The Hartree–Fock weight in [NH₂CHCHCHCHCHNH₂]⁺, from energy moments

C₅H₉N₂⁺ is the planar all-trans zigzag NH₂–CH–CH–CH–CH–CH–NH₂, numbered 1 to 7 in that order. Its chain bonds lie in the yz plane at ±30° to +y, with the even atoms towards +z, and all its angles are 120°. Its bonds, and their symmetric copies, are N1–C2 = 1.33, C2–C3 = 1.40, C3–C4 = 1.40, N–H = 1.01 and C–H = 1.09 Å. Ĥ is the Coulomb Hamiltonian of 8 π electrons (44 more are frozen) in 7 orbitals: π₁² π₂² π₃² π₄² of Hartree–Fock (RHF) in cc-pVDZ, and the 3 virtual π combinations closest to the STO-3G space. Its rounded integrals define a finite-basis problem, not the continuum one. Energies are in mEh, with totals counted from E(RHF) = −303.284 Eh. The Fock levels are π₁ −687 (24% each on N1 and N7), π₂ −675 (31% each on N1 and N7), π₃ −568 (30% on C4), π₄ −436 (31% each on C3 and C5), π₅ −26 (33% on C4), π₆ 131 (29% each on C2 and C6) and π₇ 244 (31% on C4). Percentages are uncertified weights of orbitals on atoms and, below, of vectors in excitations i → a of the RHF determinant (only the largest are listed).

ψ is the lowest of 254 ¹A₁ states (in C₂v), with energy E₀. Bound w = |⟨Φ|ψ⟩|², for the RHF determinant Φ, from its Lanczos coefficients a_k (diagonal) and b_k, which encode its energy moments, and a sharp floor under the second level. Bounds are rounded outwards. Widths are taken from the printed bounds; other table entries, intermediate steps and diagnostics use unrounded values.

As exceptions, (V/D)², the share of the variance and the share of the slack come from the printed numbers.

The second ¹A₁ level (42% π₃ → π₅), rounded down, is β = 251. A verified Cholesky factorization of Ĥ − β plus a rank-one term proves that only ψ lies below it (this step needs the whole matrix, and is not timed below). So w is Φ's whole weight below 251. These are the heaviest excitations in ψ, each with the norm V and mean energy D of its part of ĤΦ, and the first-order weight (V/D)² (all uncertified):
excitation | coupling V | energy D | (V/D)² | weight in ψ
π₁ π₂ → π₅ π₆ | 69 | 1372 | 0.0025 | 0.0048
π₄² → π₆² | 55 | 759 | 0.0053 | 0.0047
π₃ π₄ → π₆ π₇ | 59 | 1085 | 0.0030 | 0.0046
π₃² → π₅² | 54 | 720 | 0.0056 | 0.0046
π₄² → π₅² | 49 | 504 | 0.0095 | 0.0041

Their V² make up 40% of the variance, b₁² = 204.35². With a₁ = 0, Cantelli's inequality gives w ≥ 251²/(251² + 204.35²) ≈ 0.601. Next, a₂ = 974.60, so the Ritz values are 487.3 ∓ √(487.3² + 204.35²) = −41.11 and 1015.71. As E₀ is below the first, averaging (Ĥ − 1015.71)² in Φ gives w ≤ (204.35² + 1015.71²)/1056.82² ≈ 0.962 (Gauss). For the other side, the pivots of the Lanczos matrix minus β start from d₁ = −251, with d₂ = 974.60 − 251 + 204.35²/251 = 890.0. Closing the chain with a* = β + b₂²/d₂ = 251 + 329.49²/890.0 = 373.0 makes β an eigenvalue, with the levels −53.9, 251 and 1150.5 (Gauss–Radau) and the lowest eigenvector (1, −0.2639, 0.2037). No spectrum with these moments has less weight below β (Chebyshev–Markov–Stieltjes), so w ≥ 1/(1 + 0.2639² + 0.2037²) ≈ 0.899.

Repeating this for 9 steps (0.4 ms to find a_k and b_k), the lowest levels also enclose E₀ (Lehmann, Ritz). The last column uses the uncertified w = 0.94554:
k | a_k | b_k | d_k | a* | E₀ ≥ | E₀ ≤ | w ≥ | w ≤ | width/(1 − w)
1 | 0 | 204 | −251 | 85 | −166.4 | 0 | 0.601 | 1 | 7.3
2 | 975 | 329 | 890 | 373 | −54.0 | −41.1 | 0.899 | 0.962 | 1.2
3 | 1410 | 702 | 1037 | 726 | −47.0 | −44.2 | 0.935 | 0.954 | 0.35
4 | 1531 | 734 | 804 | 921 | −45.95 | −45.16 | 0.9427 | 0.9491 | 0.12
5 | 1770 | 943 | 850 | 1299 | −45.74 | −45.46 | 0.9444 | 0.9472 | 0.051
6 | 2311 | 946 | 1012 | 1134 | −45.666 | −45.574 | 0.9451 | 0.9462 | 0.020
7 | 2090 | 973 | 956 | 1241 | −45.643 | −45.611 | 0.94540 | 0.94582 | 0.0077
8 | 2256 | 1046 | 1015 | 1328 | −45.635 | −45.623 | 0.94550 | 0.94567 | 0.0031
9 | 2139 | 971 | 811 | 1415 | −45.6330 | −45.6291 | 0.945531 | 0.945593 | 0.0011

At k = 3, 55% of the slack is in the lower bound, whose spectrum puts 0.027 at 251. The true second level has 0.0049, and the heaviest excited levels have 0.0049 at 251 (42% π₃ → π₅), 0.0049 at 406 (34% π₄² → π₅²) and 0.0053 at 1020 (13% π₃ π₄² → π₅ π₆²), uncertified. Lowering β to 103 or 14 would leave w ≥ 0.900 or 0.722. Knowing E₀ = −45.63 would give Eckart's w ≥ 251/296.63 ≈ 0.846, and Gordon's w ≤ 1/(1 + (45.63/204.35)²) ≈ 0.953, and then [0.9385, 0.9480] at k = 2, [0.9440, 0.9463] at k = 3 and [0.94516, 0.94577] at k = 4.

Varying C3–C4, with new orbitals each time:
C3–C4 | b₁ | a₂ | b₂ | β | w ≥ (Cantelli) | w at k = 2 | w later | heaviest excitation
1.20 Å | 208 | 1049 | 347 | 268 | 0.623 | [0.909, 0.965] | [0.9495, 0.9521] at k = 5 | 0.58% π₄² → π₅²
1.40 Å | 204 | 975 | 329 | 251 | 0.601 | [0.899, 0.962] | [0.9444, 0.9472] at k = 5 | 0.48% π₁ π₂ → π₅ π₆
1.50 Å | 202 | 950 | 331 | 238 | 0.580 | [0.892, 0.960] | [0.9411, 0.9443] at k = 5 | 0.69% π₃² → π₅²
1.70 Å | 197 | 926 | 332 | 202 | 0.511 | [0.873, 0.960] | [0.9363, 0.9412] at k = 5 | 1.1% π₃² → π₅²

So w falls at each step up to 1.50 Å.